Free energy of the spin-½ XXZ model on the Lieb lattice at T = 6

The infinite Lieb lattice has sites A, B and C in each cell (x,y). The bonds are A–B, A–B(−1,0), A–C, A–C(0,−1) and their translates, where a bare letter means cell 0. Each site has Pauli matrices X, Y, Z, and H is the sum of XᵢXⱼ + YᵢYⱼ + 2 ZᵢZⱼ over bonds. Bound f = −T ln tr e^(−H/T) per site.

Bounds are rounded outwards (lower ones down, upper ones up). Gaps and their scale Δ come from the printed numbers, and Δ is rounded up.

Cover the lattice with copies of a tile of N sites. The product of their Gibbs states gives Nf ≤ −T ln tr e^(−H_tile/T) + ⟨cut bonds⟩ (Gibbs–Bogoliubov). For a lower bound, put bonds related by H's symmetries in one class, and divide each coupling in the tile by the share of its class that the tiles keep. H is then the mean of that tiling's symmetric images, and as f is concave in H, Nf is at least the scaled tile's free energy.

The tile 1 = A, 2 = B, 3 = C has these levels, with Sᶻ = ΣZᵢ/2.
Sᶻ = ±1/2: on ↑↑↓, ↑↓↑, ↓↑↑, [0, 0, 2; 0, 0, 2; 2, 2, −4] gives −2 − 2√3, 0, −2 + 2√3
Sᶻ = ±3/2: 4
The trace is 2e^(0.91068) + 2 + 2e^(−0.2440) + 2e^(−2/3) ≈ 9.5658, and the cut bonds average zero, so f ≤ −4.5163. Scaling 1–2, 1–3 by 2 makes the trace 2e^(1.821367) + 2 + 2e^(−0.48803) + 2e^(−4/3) ≈ 16.115, so f ≥ −5.5596.

These are the bounds from the most compact tiles found, with times that leave out that search.
N | bonds kept | f ≥ | f ≤ | time
3 | 2 of 4 | −5.5596 | −4.5163 | 0.02 s
6 | 5 of 8 | −5.2589 | −4.5987 | 0.03 s
9 | 8 of 12 | −5.1886 | −4.6262 | 0.08 s
12 | 12 of 16 | −5.0702 | −4.6800 | 3 s

Now order the sites by y, then x, then letter. Give each a shield, a few earlier sites, and let h be its bonds to earlier sites. By strong subadditivity, f is at least the mean over sites of ⟨h⟩ − T[S(site and shield) − S(shield)]. Each term alone is at least −T ln λmax(R), where R is e^(−h/T) traced over the site.
A has the earlier neighbours B(−1,0), C(0,−1), and R has eigenvalues 2.000, 2.287, 2.640 (×2). Its shield then grows by C(1,−1), C(−1,0), C(2,−1).
B has the earlier neighbour A, and R = 2.190. Its shield then grows by C(1,−1), C(2,−1), C(3,−1), C(−1,0).
C has the earlier neighbour A, and R = 2.190. Its shield then grows by C(−1,0), C(−2,0), B, C(1,−1).
So −2 ln(2.640 × 2.190 × 2.190) gives f ≥ −5.08. The Markov entropy decomposition instead minimizes that mean over density matrices that agree wherever their images under H's symmetries overlap, with shields grown to k sites. Its gap to the best tiling's f ≤ −4.6800 is given relative to Δ = 0.715, the most that the best lower bound lets f lie below −T ln 2.
k | unknown averages | f ≥ | gap/Δ | time
1 | 4 | −4.9967 | 44% | 0.1 s
2 | 8 | −4.8980 | 30% | 0.07 s
3 | 47 | −4.8800 | 28% | 0.1 s
4 | 165 | −4.8737 | 27% | 0.5 s
5 | 507 | −4.8735 | 27% | 3 s

These are some uncertified averages in the density matrices that attain those bounds, with a dash where none of them holds the sites.
average | k = 1 | k = 2 | k = 5
⟨XX⟩ on A, B | −0.222 | −0.202 | −0.205
⟨ZZ⟩ on A, B | −0.412 | −0.370 | −0.337
⟨ZZ⟩ on B(−1,0), C(0,−1) | 0.650 | 0.237 | 0.102
⟨ZZ⟩ on A, C(1,−1) | – | −0.496 | −0.035
⟨ZZ⟩ on C, C(−1,0) | – | 0.176 | 0.021

For comparison, the high-temperature series −T ln 2 − 4T⁻¹ − (8/3)T⁻² + 10T⁻³ is no bound. It is set beside the bounds on f here.
T | k = 4 ≥ | tiles ≤ | series
24 | −16.807 | −16.763 | −16.806
12 | −8.667 | −8.577 | −8.664
6 | −4.874 | −4.680 | −4.853
3 | −3.476 | −3.041 | −3.339
3/2 | −3.280 | −2.518 | −1.929